Ground state of 23 particles with the Yukawa repulsion exp(−r)/r on a prolate spheroid

23 identical classical particles lie on the spheroid ρ² + (z/3)² = 1 (ρ is the distance from the z axis). Each of the 253 pairs adds v = exp(−r)/r, with r the straight-line distance. Enclose the lowest energy E₀ over all configurations.

Bounds are rounded outwards (lower ones down, upper ones up). Gaps come from the printed bounds.

The tangent in r² at r = 4.34 gives v ≥ 0.011023 − 0.0004258r² (rounded outwards). All points lie in a ball of squared radius 9, so Σ_pairs r² ≤ 4761, and E₀ ≥ 0.7. A regular 23-gon at ρ = 1 has the distances 0.272, 0.54, 0.797, 1.039, 1.262, 1.462, 1.634, 1.776, 1.885, 1.958, 1.995. Unrounded, they give v = 2.80, 1.08, 0.566, 0.340, 0.224, 0.159, 0.119, 0.0954, 0.0806, 0.0721, 0.0681, so E₀ ≤ 129.

The best of 600 numerical descents (point group D3h), with its particles grouped by place on the meridian, and with distances and energies from the unrounded positions:
particles | ρ | z | azimuths φ (°) | nearest r | Σv within
1 | 0 | 3 | – | 0.969 | 0
3 | 0.649 | 2.281 | 0 120 240 | 0.969 | 0.866
3 | 0.88 | 1.426 | 60 180 300 | 1.164 | 0.429
3 | 0.972 | 0.706 | 0 120 240 | 1.176 | 0.331
3 | 1 | 0 | 60 180 300 | 1.213 | 0.306
3 | 0.972 | −0.706 | 0 120 240 | 1.176 | 0.331
3 | 0.88 | −1.426 | 60 180 300 | 1.164 | 0.429
3 | 0.649 | −2.281 | 0 120 240 | 0.969 | 0.866
1 | 0 | −3 | – | 0.969 | 0
Pairs between rows add 19.460. The total, verified and rounded up, gives E₀ ≤ 23.02.

Let K(x, x′) = Σ_m K_m(s, s′) cos m(φ − φ′), s being the place on the meridian. If each K_m is a positive semidefinite form in a few functions of s, then Σ_ij K, with i = j included, is a sum of squares. Subtracting it and sharing the one-body terms among the pairs gives E₀ ≥ 253 min [v − 2K(x, x′) + W(x) + W(x′)] with W = −K(x, x)/22. With functions adapted to the trial configuration above, a semidefinite program picks K at sampled positions, and the minimum is then bounded rigorously on small cells that cover all positions. Its dual, the relaxed optimum, is a pair distribution that no configuration need have. The table gives its (uncertified) particle count and mean z in zones cut midway between the rows above. Gaps are relative to 23a|v′(a)| = 13.4, with a = 1.16 the median nearest distance.
functions for m = 0, 1, … | relaxed optimum | lower bound | gap | seconds
6 3 1 | 2.58 at 2.97, 1.02 at 2.33, 2.87 at 1.57, 4.81 at 0.71, 0.38 at 0.03, 4.79 at −0.71, 2.89 at −1.55, 1.03 at −2.33, 2.63 at −2.98 | 16.50 | 49% | 6.9
8 6 3 | 1.91 at 2.99, 1.71 at 2.12, 3.89 at 1.5, 2.99 at 0.46, 2.11 at −0.01, 2.88 at −0.47, 3.9 at −1.51, 1.7 at −2.12, 1.91 at −2.99 | 20.68 | 17% | 7.2
11 9 7 4 1 | 1.2 at 3, 3.14 at 2.19, 2.95 at 1.33, 2.33 at 0.74, 3.6 at 0.02, 2.46 at −0.72, 2.95 at −1.32, 3.16 at −2.18, 1.21 at −3 | 22.73 | 2.2% | 11
13 12 11 9 7 5 2 | 1.06 at 3, 3.09 at 2.24, 2.82 at 1.39, 2.72 at 0.78, 3.63 at ≈0, 2.78 at −0.79, 2.73 at −1.39, 3.11 at −2.24, 1.06 at −3 | 22.90 | 0.90% | 22
13 12 12 12 11 8 6 3 | 1.06 at 3, 3.1 at 2.24, 2.71 at 1.4, 2.68 at 0.81, 3.85 at ≈0, 2.7 at −0.81, 2.74 at −1.4, 3.1 at −2.24, 1.06 at −3 | 22.91 | 0.82% | 25

Of the best kernel's gap of 0.11 (with shares from unrounded values), 14% is the trial's Σ_ij K, led by m = 3 (6%) and m = 0 (6%). Passing from sampled positions to whole cells loses 48%, and the rest is pairs above the minimum.

The number n of particles with |z| < 3 cos(15π/32) ≈ 0.294 is 3 in the trial and 3.62 in the best kernel's relaxed optimum. Adding up the table's zones by their means would give 3.85, but the cut runs through a zone. Once n is fixed, pairs with two, one or no particles there can have separate minima. For n = 3 a new kernel gives 3 × 0.090672 + 60 × 0.090553 + 190 × 0.090552 ≥ 22.91. One more kernel is made for n = 0 to 2 together and one for n = 4 to 23 together (49 s in all), and each n takes the best bound from any kernel, the earlier ones included:
n | E, at least
0 to 11 | 22.91
12 to 16 | 22.92
17 to 21 | 22.93
22 to 23 | 22.94
No value of n is ruled out. In all, 22.91 ≤ E₀ ≤ 23.02, a gap of 0.82% against the tangent's 167%.